A wire network of seven cells at flux 1/10 per square

· 1 · · ·
· 2 3 · ·
· 4 4 5 6
7 4 · · ·

Equal digits mark the unit squares of one cell, and thin wires follow the cells' outlines. With f = 1/10 flux quanta per square, bound the lowest eigenvalue λ of (−i d/ds − a)², where a is the vector potential along a wire and junctions are Kirchhoff. In a superconductor, λ sets the Little–Parks shift of Tc.

Bounds are rounded outwards (lower ones down, upper ones up). Percentages come from the printed bounds.

From the picture's lower left corner, the junctions are at A(1, 3), B(2, 3), C(1, 2), D(2, 2), E(3, 2), F(4, 2), G(1, 1), H(3, 1), I(4, 1), J(1, 0). A ring of length P whose flux is δ from an integer costs at least (2πδ/P)². Share out each wire's kinetic energy among rings:

cells enclosed | wires | P | flux | level | share | share×level ≥
1 | AB AB′ | 4 | 1/10 | π²/400 | 1/2 | 0.0123
5 | EF EH FI HI | 4 | 1/10 | π²/400 | 1/6 | 0.0041
6 | FI FI′ | 4 | 1/10 | π²/400 | 1/2 | 0.0123
7 | GJ GJ′ | 4 | 1/10 | π²/400 | 1/2 | 0.0123
5, 6 | EF EH FI′ HI | 6 | 1/5 | π²/225 | 1/3 | 0.0146
1, 2, 3 | AB′ AC BE CD DE | 8 | 3/10 | 9π²/1600 | 1/2 | 0.0277
2, 4, 5 | AB AC BD CG DE EF FI GJ HI HJ | 12 | 1/2 | π²/144 | 1/6 | 0.0114
2, 4, 7 | AB AC BD CG DE EH GJ′ HJ | 12 | 1/2 | π²/144 | 1/6 | 0.0114
3, 4, 5 | BD BE CD CG EF FI GJ HI HJ | 12 | 1/2 | π²/144 | 1/6 | 0.0114
3, 4, 7 | BD BE CD CG EH GJ′ HJ | 12 | 1/2 | π²/144 | 1/6 | 0.0114
4, 5, 6 | CD CG DE EF FI′ GJ HI HJ | 12 | 1/2 | π²/144 | 1/6 | 0.0114
2, 3, 4, 7 | AB AC BE CG EH GJ′ HJ | 12 | 3/5 | π²/225 | 1/6 | 0.0073

No wire's shares may exceed 1 in all, and each wire collects share×level from every ring through it. The phase θ is for later.

wire | cells beside it | ℓ | θ = 2πf∫x dy | share used | cost per probability
AB | 1, 2 | 1 | 0 | 1 | 0.0123 + 0.0114 + 0.0114 + 0.0073 = 0.0424
AB′ | 1 | 3 | −π/5 | 1 | 0.0123 + 0.0277 = 0.0400
AC | 2 | 1 | −π/5 | 1 | 0.0277 + 0.0114 + 0.0114 + 0.0073 = 0.0578
BD | 2, 3 | 1 | −2π/5 | 2/3 | 0.0114 + 0.0114 + 0.0114 + 0.0114 = 0.0456
BE | 3 | 2 | −3π/5 | 1 | 0.0277 + 0.0114 + 0.0114 + 0.0073 = 0.0578
CD | 2, 4 | 1 | 0 | 1 | 0.0277 + 0.0114 + 0.0114 + 0.0114 = 0.0619
CG | 4 | 1 | −π/5 | 1 | 0.0114 + 0.0114 + 0.0114 + 0.0114 + 0.0114 + 0.0073 = 0.0643
DE | 3, 4 | 1 | 0 | 1 | 0.0277 + 0.0114 + 0.0114 + 0.0114 = 0.0619
EF | 5 | 1 | 0 | 1 | 0.0041 + 0.0146 + 0.0114 + 0.0114 + 0.0114 = 0.0529
EH | 4, 5 | 1 | −3π/5 | 1 | 0.0041 + 0.0146 + 0.0114 + 0.0114 + 0.0073 = 0.0488
FI | 5, 6 | 1 | −4π/5 | 1 | 0.0041 + 0.0123 + 0.0114 + 0.0114 = 0.0392
FI′ | 6 | 3 | −π | 1 | 0.0123 + 0.0146 + 0.0114 = 0.0383
GJ | 4, 7 | 1 | −π/5 | 1 | 0.0123 + 0.0114 + 0.0114 + 0.0114 = 0.0465
GJ′ | 7 | 3 | 0 | 1 | 0.0123 + 0.0114 + 0.0114 + 0.0073 = 0.0424
HI | 5 | 1 | 0 | 1 | 0.0041 + 0.0146 + 0.0114 + 0.0114 + 0.0114 = 0.0529
HJ | 4 | 3 | −2π/5 | 1 | 0.0114 + 0.0114 + 0.0114 + 0.0114 + 0.0114 + 0.0073 = 0.0643

The cheapest wire bounds the whole, so λ ≥ 0.0383, set by FI′. From above, London's trial state has constant modulus. If its phase winds (0, 0, 0, 0, 0, 0, 0) times around the cells, its loop currents 2πj obey Kirchhoff's equations, with lengths as resistances and winding − flux as the source:

4j₁ − j₂ = −1/10
−j₁ + 4j₂ − j₃ − j₄ = −1/10
−j₂ + 4j₃ − j₄ = −1/10
−j₂ − j₃ + 8j₄ − j₅ − j₇ = −3/10
−j₄ + 4j₅ − j₆ = −1/10
−j₅ + 4j₆ = −1/10
−j₄ + 4j₇ = −1/10

Thus j ≈ (−0.04146, −0.06585, −0.05756, −0.06437, −0.05050, −0.03762, −0.04109), and Σj×(right side) ≈ 0.04872. Times 4π², over the total length 25, this gives λ ≤ 0.07694. The windings (0, 0, 0, 1, 0, 0, 0) give the next-lowest value, 0.1063.

Solving on each wire gives an exact count. The levels below k² number Σ⌊kℓ/π⌋ plus the negative pivots of the Hermitian matrix with diagonal Σ cot kℓ and off-diagonals −Σexp(iθ)/sin kℓ.

Here every kℓ is below π, so only the pivots count.

k | pivots, A to J | count
0.2686 | 8.23, 6.92, 8.43, 6.20, 8.19, 6.49, 5.32, 5.82, 0.250, 0.0078 | 0
0.2687 | 8.22, 6.91, 8.42, 6.20, 8.19, 6.49, 5.31, 5.82, 0.247, −0.0058 | 1

The count gives 0.072145 ≤ λ ≤ 0.072200. The rings reach 53% of that upper bound, and London's exceeds it by 6.6%.

The three methods at this and other fields:

flux f | rings' bound, best shares | λ | London's bound | windings
1/16 | 0.0179 | 0.0296 to 0.0297 | 0.0301 | (0, 0, 0, 0, 0, 0, 0)
1/10 | 0.0400 | 0.072145 to 0.072200 | 0.0770 | (0, 0, 0, 0, 0, 0, 0)
1/8 | 0.0470 | 0.0913 to 0.0914 | 0.0988 | (0, 0, 0, 1, 0, 0, 0)
3/16 | 0.0663 | 0.113 to 0.114 | 0.122 | (0, 0, 0, 1, 0, 0, 0)
1/4 | 0.0639 | 0.168 to 0.169 | 0.206 | (0, 0, 0, 1, 0, 0, 0)
3/8 | 0.0986 | 0.272 to 0.273 | 0.420 | (0, 1, 0, 1, 0, 0, 0)
1/2 | 0.133 | 0.324 to 0.325 | 0.496 | (0, 1, 0, 2, 0, 1, 0)